Building a superpotential for a flat-bottomed well, one function at a time

In the continuum in three dimensions, H = −∇² + V(r) (ħ = 1, mass ½), with V(r) = −20e^(−r⁴). Bound the lowest level E with ℓ = 0 and with ℓ = 1 by factorizing H. Errors are relative to the binding energy.

Bounds are rounded outwards (lower ones down, upper ones up). Errors come from the printed numbers, unless stated otherwise.

For ℓ = 0 and any φ(r), let A = d/dr − 1/r + φ. On reduced radial functions H = A†A + L, where L = V + φ′ + 2φ/r − φ², so E ≥ inf L (Barta), as A†A ≥ 0. If the solution of Au = 0 has a finite norm and energy, it gives the upper bound ⟨L⟩. Maximizing inf L is a convex problem. Of 27 candidate terms, each step adds the one that does best and can be rounded and proved in interval arithmetic, with near ties going to the shorter formula. A few of the others, picked by rank, are compared with it, using unrounded and uncertified optima. The tables give each step's bounds, L at a few radii, and the time to round and prove the lower bound. Errors are measured from the middle of the node count's interval.

1. Alone, r/(4 + r²) leaves an error of 12%. Using r e^(−0.25r²) instead would make it about the same, and using r e^(−0.5r) instead would make it 1.4 times as large. With φ = 15r/(4 + r²), L = 45/(4 + r²) − 255r²/(4 + r²)² − 20e^(−r⁴) ≥ −12.1, tightest at r ≈ 0.62. Here u = r (4 + r²)^(−15/2).
2. Adding r e^(−4r²) removes 46% of the error. That gain would be 69% as large with r/√(0.25 + r²), under 1% with 1/√r and under 1% with a constant. With φ = 15.4r/(4 + r²) − r e^(−4r²), L = 46.2/(4 + r²) − 267.96r²/(4 + r²)² − 3e^(−4r²) + 8r²e^(−4r²) + 30.8r²e^(−4r²)/(4 + r²) − r²e^(−8r²) − 20e^(−r⁴) ≥ −11.5, tightest at r ≈ 0, 0.61 and 2.4. Here u = r (4 + r²)^(−7.7) exp(−0.125e^(−4r²)).
3. Adding r/√(0.04 + r²) removes 24% of the error. That gain would be 94% as large with r e^(−2r), 63% with r e^(−0.25r²) and 25% with 1/r. With φ = 11r/(4 + r²) − 3.3r e^(−4r²) + 1.07r/√(0.04 + r²), φ′ = −11(2 + r)(r − 2)/(4 + r²)² + 3.3(8r² − 1)e^(−4r²) + 5.35/(1 + 25r²)^(3/2) and L ≥ −11.33, tightest at r ≈ 0.33, 0.69 and 2.5.

A validated node count gives −10.7928 < E < −10.7927.
step | lower | error | upper | error | L(0.1) | L(0.34) | L(0.58) | L(0.86) | L(1) | time
1 | −12.1 | 12% | −10.696 | 0.90% | −8.9 | −10.5 | −12.0 | −10.5 | −8.6 | 20 ms
2 | −11.5 | 6.6% | −10.705 | 0.81% | −11.38 | −11.15 | −11.48 | −10.25 | −8.63 | 40 ms
3 | −11.33 | 5.0% | −10.749 | 0.41% | −7.83 | −11.32 | −11.17 | −10.71 | −9.36 | 70 ms

Refitting without one term multiplies the final unrounded error by 1.8 (r/(4 + r²)), 1.9 (r e^(−4r²)) and 1.4 (r/√(0.04 + r²)). At step 3 the dual optimum (uncertified), the lowest-energy distribution that these terms can't rule out, puts probabilities 0.371, 0.543 and 0.086 at r ≈ 0.332, 0.687 and 2.47. Its ⟨r⟩ ≈ 0.709 and ⟨V⟩ ≈ −16.0 compare with the true 0.600 and −16.1.

For ℓ = 1, L = V + φ′ + 4φ/r − φ².

1. Alone, r e^(−0.25r²) leaves an error of 31%. Using r e^(−0.5r) instead would make it 1.9 times as large, and using r/(4 + r²) instead would make it 2.0 times as large. With φ = 4.1r e^(−0.25r²), L = 20.5e^(−0.25r²) − 2.05r²e^(−0.25r²) − 16.81r²e^(−0.5r²) − 20e^(−r⁴) ≥ −4.94, tightest at r ≈ 0.72.
2. Adding r e^(−0.5r) removes 30% of the error. That gain would be 89% as large with r e^(−4r²). With φ = 7.3r e^(−0.25r²) − 3.9r e^(−0.5r), L = −19.5e^(−0.5r) + 1.95r e^(−0.5r) − 15.21r²e^(−r) + 36.5e^(−0.25r²) − 3.65r²e^(−0.25r²) + 56.94r²e^(−0.25r(2 + r)) − 53.29r²e^(−0.5r²) − 20e^(−r⁴) ≥ −4.59, tightest at r ≈ 0.74 and 1.7.
3. Adding r e^(−4r²) removes 9.6% of the error. That gain would be 71% as large with r/(0.25 + r²). With φ = 7r e^(−0.25r²) − 3.54r e^(−0.5r) − 0.3r e^(−4r²), φ′ = (7 − 3.5r²)e^(−0.25r²) + 1.77(r − 2)e^(−0.5r) + 0.3(8r² − 1)e^(−4r²) and L ≥ −4.51, tightest at r ≈ 0.74 and 1.7.

A validated node count gives −3.758 < E < −3.757.
step | lower | error | upper | error | L(0.2) | L(0.53) | L(0.79) | L(1.1) | L(2) | time
1 | −4.94 | 31% | u ∉ L² | – | −0.41 | −4.01 | −4.78 | −2.42 | −4.58 | 20 ms
2 | −4.59 | 22% | u ∉ L² | – | −1.81 | −3.66 | −4.54 | −2.89 | −3.94 | 50 ms
3 | −4.51 | 20% | u ∉ L² | – | −2.83 | −3.77 | −4.45 | −2.81 | −3.96 | 90 ms

At step 2 the dual optimum (uncertified), the lowest-energy distribution that these terms can't rule out, puts probabilities 0.845, 0.123 and 0.032 at r ≈ 0.750, 1.72 and 3.95. Its ⟨r⟩ ≈ 0.972 and ⟨V⟩ ≈ −12.3 compare with the true 0.833 and −12.0.